Pairing the squares of a quadratic Hamiltonian

A particle in the plane has coordinates x, y and momenta p, q, with [x, p] = [y, q] = i. Find the lowest energy E₀ of H = (p − 4y)² + (2x + q)² + (x + 2y)² + (y − x)².

The product state's energy is rounded up. Percentages come from the rounded numbers as printed.

Number the squared operators in order, with [Lⱼ, Lₖ] = icⱼₖ. Then Lⱼ² + Lₖ² ≥ |cⱼₖ|, the difference being (Lⱼ ± iLₖ)†(Lⱼ ± iLₖ). The pairings give
  c₁₂ = −2 − 4 = −6 and c₃₄ = 0: H ≥ 6
  c₁₃ = −1 and c₄₂ = 1: H ≥ 2
  c₁₄ = 1 and c₂₃ = −2: H ≥ 3

Rotating L₂, L₃ and L₄ keeps H, and turns the first pairing's bound into n·(e ± b) for any unit vector n, where e and b are the two columns above. A rotation of all four makes two pairs that commute with each other, so the best n is sharp. Here e + b = (−6, 0, −1) and e − b = (−6, −2, 3), with squared lengths 37 and 49. So E₀ = 7.

With symmetrized products, H = 6x² + 2xy + 4xq + 21y² − 8yp + p² + q². The best centred product state has √(6·1) + √(21·1) = √21 + √6 < 7.0321, which is 0.46% too high, while the best plain pairing, 6, is 14% too low.